Choosing moments to bound the energy of the Petersen graph in the Hubbard model

The 10 sites have one orbital each, and the 15 bonds are 1–2–3–4–5, 1–5, 1–6, 2–7, 3–8, 4–9, 5–10, 6–8, 6–9, 7–9, 7–10 and 8–10. The Hamiltonian is H = −t Σ hᵢⱼ + U Σ nᵢ↑nᵢ↓, where hᵢⱼ = Σσ (c†ᵢσ cⱼσ + h.c.) hops along a bond. Here t = −1 and U = 6, so energies are in units of |t|.

E₀ is the lowest energy of this finite lattice model with eight electrons. Which of nine families of constraints raise a lower bound on it most?

Bounds are rounded outwards (lower ones down, upper ones up, after a tiny safety margin that can shift even round values). Unless stated otherwise, gaps and percentages come from the printed numbers.

The one-electron levels are −2 (four times), 1 (five times) and 3, so eight free electrons close a shell below a gap of 3.000, at a total of −16.00. With the interaction, the best determinant found, which breaks spin symmetry with |n↑ − n↓| up to 0.67, gives E₀ ≤ −7.0514, and a Lanczos vector of spin 0 over 44,100 determinants gives E₀ ≤ −9.8403. Their difference, 2.7889, serves as the correlation energy.

A ground state makes the matrix ⟨A†B⟩ positive semidefinite for A, B in any list of operators, and has ⟨A†(Σnᵢ − 8)⟩ = 0, so the least ⟨H⟩ under these conditions is a lower bound. The first list has 1, cᵢσ, nᵢ, nᵢ↑nᵢ↓, cᵢ↑cᵢ↓, the spins Sᵢ and their adjoints. Averaging over spin rotations and the 120 permutations of the sites that preserve H leaves 14 unknown moments, and the bound is −16.0001, which up to rounding is no better than dropping the interaction. No state has the optimal moments found. They make site 1 empty, single and double with probabilities p₀ = 0.200, p₁ = 0.800 and p₂ = 0.000, for which Cauchy–Schwarz limits √(⟨h₁₂⟩² + ⟨h₁₅⟩² + ⟨h₁₆⟩²) to √(8p₁)(√p₀ + √p₂) = 1.13, yet they have √(1.067² + 1.067² + 1.067²) = 1.85.

At site 1 the equations of motion are
  [c₁↑, H] = c₂↑ + c₅↑ + c₆↑ + 6n₁↓c₁↑,
  [n₁↓c₁↑, H] = 6n₁↓c₁↑ + (n₁↓c₂↑ − S⁻₁c₂↓ + c†₂↓c₁↑c₁↓) + (n₁↓c₅↑ − S⁻₁c₅↓ + c†₅↓c₁↑c₁↓) + (n₁↓c₆↑ − S⁻₁c₆↓ + c†₆↓c₁↑c₁↓).
They suggest some of these nine candidates, each taken together with adjoints, spin-rotated images and i ↔ j:
- Hubbard operators: nᵢ↓cᵢ↑ on the 10 sites
- bond hops: c†ᵢσ cⱼσ′ on the 15 bonds
- spin-dressed electrons: Sᶻᵢcⱼ↑ + S⁻ᵢcⱼ↓ on the 15 bonds
- charge-dressed electrons: nᵢcⱼ↑ on the 15 bonds
- pair-dressed holes: c†ⱼ↓cᵢ↑cᵢ↓ on the 15 bonds
- electron triples: cᵢ↑cᵢ↓cⱼ↑ on the 15 bonds
- spin-dressed Hubbard operators: Sᶻᵢ(nⱼ↓ − ½)cⱼ↑ + S⁻ᵢ(nⱼ↑ − ½)cⱼ↓ on the 15 bonds
- distant hops: c†ᵢσ cₖσ′ on the 30 pairs i, k two bonds apart
- three-site density matrices: ρ ⪰ 0 on the 30 connected triples

Each round tries every candidate left. The table gives the share of the remaining gap that it closes, and the best is kept. A row ends when its family is kept. We stop after six rounds. Figures for sets whose bounds aren't printed use unrounded values.

candidate | round 1 | round 2 | round 3 | round 4 | round 5 | round 6
Hubbard operators | 88%
bond hops | 55% | 0% | 0% | 3% | 0% | 0%
spin-dressed electrons | 0% | 47%
charge-dressed electrons | 30% | 4% | 27% | 22%
pair-dressed holes | 43% | 2% | 4% | 4% | 8%
electron triples | 0% | 0% | 0% | 0% | 0% | 0.3%
spin-dressed Hubbard operators | 0% | 5% | 27%
distant hops | 4% | 0% | 0% | 1% | 0% | 0%
three-site density matrices | 63% | 5% | 12% | 16% | 6% | 10%

round | added | moments | largest block | seconds for the kept set | E₀ ≥ | gap/correlation energy
1 | Hubbard operators | 18 | 8 | 0.05 | −10.5904 | 27%
2 | spin-dressed electrons | 31 | 17 | 0.06 | −10.2365 | 14%
3 | spin-dressed Hubbard operators | 47 | 26 | 0.1 | −10.1290 | 10%
4 | charge-dressed electrons | 71 | 35 | 0.2 | −10.0668 | 8.1%
5 | pair-dressed holes | 100 | 44 | 0.3 | −10.0476 | 7.4%
6 | three-site density matrices | 114 | 44 | 0.3 | −10.0267 | 6.7%

The spin-dressed electrons work together with the Hubbard operators: they raise the bound by under 0.001 in round 1, but by 0.3539 in round 2. Once the Hubbard operators are in, the gain from three-site density matrices falls from 3.909 to 0.037. Leaving one family out of the final set multiplies its gap by 3.1 (Hubbard operators), 2.1 (spin-dressed electrons), 1.38 (spin-dressed Hubbard operators), 1.14 (charge-dressed electrons), 1.15 (pair-dressed holes) and 1.11 (three-site density matrices).

Here are some uncertified moments of the optima found, beside the symmetry-averaged trial state's. Spin correlations are left out where the energy needn't fix them yet.

moment | round 1 | round 2 | round 6 | trial state
⟨n₁↑n₁↓⟩ | 0.045 | 0.049 | 0.052 | 0.057
⟨h₁₂⟩ | −0.886 | −0.877 | −0.877 | −0.882
⟨S₁·S₂⟩ | – | −0.188 | −0.184 | −0.185

With the multipliers checked in interval arithmetic, the families kept give −10.0267 ≤ E₀ ≤ −9.8403. For other values of U, here is the bracket with the first list and Hubbard operators, and the share of it that one more family closes.

U | −8 | −2 | 1 | 2 | 4 | 8 | 16
E₀ ≤ | −36.462 | −19.652 | −14.507 | −13.223 | −11.221 | −8.898 | −7.145
E₀ ≥ | −37.729 | −19.866 | −14.554 | −13.387 | −11.698 | −9.836 | −8.354
bond hops | 0% | 0% | 0% | 0% | 0% | 0% | 0%
spin-dressed electrons | 17% | 48% | 62% | 60% | 53% | 43% | 34%
charge-dressed electrons | 36% | 43% | 31% | 25% | 12% | 2% | 1%
pair-dressed holes | 15% | 12% | 7% | 6% | 4% | 2% | 1%
electron triples | 0% | 0% | 0% | 0% | 0% | 0% | 0%
spin-dressed Hubbard operators | 6% | 19% | 23% | 14% | 7% | 4% | 6%
distant hops | 0% | 0% | 0% | 0% | 0% | 0% | 0%
three-site density matrices | 4% | 5% | 3% | 3% | 4% | 8% | 22%